16 spin-polarized electrons on Haldane's sphere at 2l = 24 with Coulomb repulsion

N = 16 spin-polarized electrons share the 25 orbitals of one Landau level on a sphere, a finite shell with l = 12. That is the value 2l = (3/2) N of the conjugate Laughlin ν = 2/3 state. With n_m the number of pairs of angular momentum 2l − m (m odd), and Haldane's pseudopotentials V_m as coefficients,
H = 0.465 n₁ + 0.2968 n₃ + 0.239 n₅ + 0.2082 n₇ + 0.1889 n₉ + 0.1757 n₁₁ + 0.1663 n₁₃ + 0.1595 n₁₅ + 0.1545 n₁₇ + 0.151 n₁₉ + 0.1487 n₂₁ + 0.1475 n₂₃.
These are the rounded values for 1/r (in units of e²/εℓ) in the n = 0 Landau level, with r the chord in magnetic lengths ℓ and radius √12. There is no neutralizing background. Bound the ground-state energy E.

Bounds are rounded outwards (lower ones down, upper ones up), and the certificate's constant down. Gaps come from the printed numbers, and the shares of the excess are rounded to sum to 100%.

The 12 numbers n_m ≥ 0 sum to 120. Spread evenly over the pair states they give 29.657, the mean energy of all 2,042,975 states. The occupations 1100011111111000001111110 of the L_z orbitals give E ≤ 28.924. An unrestricted determinant (0.1 s) gives E ≤ 28.772. The best vector in 45,207 occupation states (7 s) gives E ≤ 28.531. Gaps to the best upper bound are given as shares of the 1.126 gained below that mean.

Minimizing ⟨H⟩ over mean n_m, under conditions that every state obeys, bounds E from below. The rank-k density multipole has the square G_k = 16 + 2 Σ R_k(m) n_m ≥ 0, where the 6j symbol in R_k(m) = 25(−1)^m{12 12 24−m; 12 12 k} makes it a polynomial in x = (24 − m)(25 − m)/312 − 1: R₁ = x, R₂ = (312 x² + x − 104)/207. The nine holes form h_m = n_m − (7/25) w_m ≥ 0 pairs in a channel of w_m states, so n₁ ≥ 329/25, n₃ ≥ 301/25, n₅ ≥ 273/25 and so on.
With G₁ alone, the minimum 24.464 has n₇ ≈ 93.09 and n₉ = 296/11, where R₁ ≈ −0.019, −0.231 and G₁ = 0. Dually, with rounded multipliers, every V_m ≥ 0.2099 + 0.0912 R₁, and Σ R_k n_m ≥ −8, so E ≥ 120·0.2099 − 8·0.0912 ≥ 24.458.
With G₁ and G₂ alone, the minimum 26.348 has n₃ ≈ 6.52, n₅ ≈ 83.87 and n₂₃ ≈ 29.60, where R₂ ≈ −0.152, −0.430, 0.981 and G₁ = G₂ = 0. Dually, again with rounded multipliers, every V_m ≥ 0.2339 + 0.1512 R₁ + 0.0650 R₂, so E ≥ 120·0.2339 − 8·0.2162 ≥ 26.338.
With G₁, …, G₃ alone, the minimum 27.424 has n₃ ≈ 52.52, n₅ ≈ 10.06, n₁₃ ≈ 40.18 and n₁₅ ≈ 17.24, where R₃ ≈ −0.449, −0.312, 0.391, 0.173 and G₁ = G₂ = G₃ = 0.
With G₁, …, G₄ alone, the minimum 27.981 has n₁ ≈ 5.61, n₃ ≈ 45.48, n₉ ≈ 8.59, n₁₁ ≈ 48.09 and n₂₃ ≈ 12.24, where R₄ ≈ −0.298, −0.287, 0.202, −0.134, 0.936 and G₁ = G₂ = G₃ = G₄ = 0.
Each row gives the bound, and the multipole that its minimum violates most, both from unrounded n_m.
conditions | E ≥ | gap | worst multipole | time
G_k, k ≤ 1 | 24.464 | 361% | G₂ = −100 | <1 ms
G_k, k ≤ 2 | 26.348 | 194% | G₃ = −99 | <1 ms
G_k, k ≤ 3 | 27.424 | 98% | G₄ = −56 | 1 ms
G_k, k ≤ 4 | 27.981 | 49% | G₁₁ = −48 | 1 ms
G_k, k ≤ 5 | 28.130 | 36% | G₉ = −24 | 2 ms
G_k, k ≤ 6 | 28.130 | 36% | G₉ = −24 | 2 ms
G_k, k ≤ 8 | 28.130 | 36% | G₉ = −24 | 3 ms
G_k, k ≤ 10 | 28.154 | 33% | G₁₁ = −27 | 4 ms
G_k, k ≤ 12 | 28.185 | 31% | G₁₃ = −14 | 4 ms
G_k, k ≤ 16 | 28.230 | 27% | G₂₁ = −5.2 | 9 ms
G_k, k ≤ 20 | 28.230 | 27% | G₂₁ = −5.2 | 10 ms
G_k, k ≤ 24 | 28.235 | 26% | all ≥ 0 | 10 ms
all G_k, holes | 28.459 | 6.4% | all ≥ 0 | 20 ms
Onsager's choice, subtracting the potential's own multipole expansion, gives 26.660 (gap 166%).

A rounded certificate for the full linear program subtracts
0.07494 G₁ + 0.03462 G₂ + 0.01115 G₃ + 0.00143 G₇ + 0.00071 G₁₂ + 0.00017 G₁₃ + 0.00144 G₁₄ + 0.0786 h₁ + 0.00008 h₁₁ + 0.00585 h₂₁ + 0.00579 h₂₃
from H, leaving the constant −0.940050 and pair energies ≥ 0.244991. So E ≥ 120·0.244991 − 0.940050 ≥ 28.458. The best trial state's excess of 0.073 over that sits, by unrounded values, in G₃ (32%), G₇ (23%), G₂ (18%), G₁₄ (9%), h₂₁ (7%) and G₁₂ (4%), with the other 7% in smaller terms. The unrounded certificate, which isn't printed, proves the stronger 28.459.

For cubic O, O†O + OO† has no three-body part, so it constrains the n_m too. Its positivity for O = a†a†a† (T1: 31 blocks up to 4×4, 50 ms) gives 28.461 (gap 6.2%). Adding O = a†a†a (T2: 35 blocks up to 12×12, 0.1 s) gives 28.513 (gap 1.6%). In all, 28.513 ≤ E ≤ 28.531, with the lower bound from the run with T2, whose own certificate isn't printed.

The mean n_m for m ≤ 19 at each optimum, and the structure factor from all the unrounded n_m (uncertified):
m | x | spread evenly | linear program | + T1, T2 | best trial
1 | 0.77 | 18.80 | 13.16 | 13.16 | 13.18
3 | 0.48 | 17.20 | 16.84 | 20.18 | 20.89
5 | 0.22 | 15.60 | 26.52 | 18.31 | 16.93
7 | −0.02 | 14.00 | 10.39 | 13.89 | 13.70
9 | −0.23 | 12.40 | 9.44 | 11.24 | 12.10
11 | −0.42 | 10.80 | 7.56 | 10.28 | 10.91
13 | −0.58 | 9.20 | 9.42 | 9.67 | 9.59
15 | −0.71 | 7.60 | 14.18 | 8.46 | 7.99
17 | −0.82 | 6.00 | 6.36 | 6.64 | 6.23
19 | −0.90 | 4.40 | 3.33 | 4.53 | 4.48
G_k/16 for k = 1, …, 12, linear program: 0, 0, 0, 0.17, 1.81, 0.57, 0, 0.58, 0.40, 0.95, 0.83, 0.
+ T1, T2: 0.00, 0.02, 0.09, 0.41, 1.01, 0.76, 0.62, 0.54, 0.47, 0.39, 0.32, 0.27.
Best trial: 0.00, 0.02, 0.13, 0.42, 0.83, 0.86, 0.71, 0.55, 0.42, 0.33, 0.28, 0.26.

Adding ⟨H⟩ ≤ 28.532 (just above the upper bound) and extremizing each quantity proves that every ground state has 13.16 ≤ ⟨n₁⟩ ≤ 13.39, 19.47 ≤ ⟨n₃⟩ ≤ 21.40, 8.64 ≤ ⟨G₆⟩ ≤ 19.16 and G₁ ≤ 0.241. As L(L + 1) = 156 G₁, its angular momentum is L ≤ 5, out of a possible 72.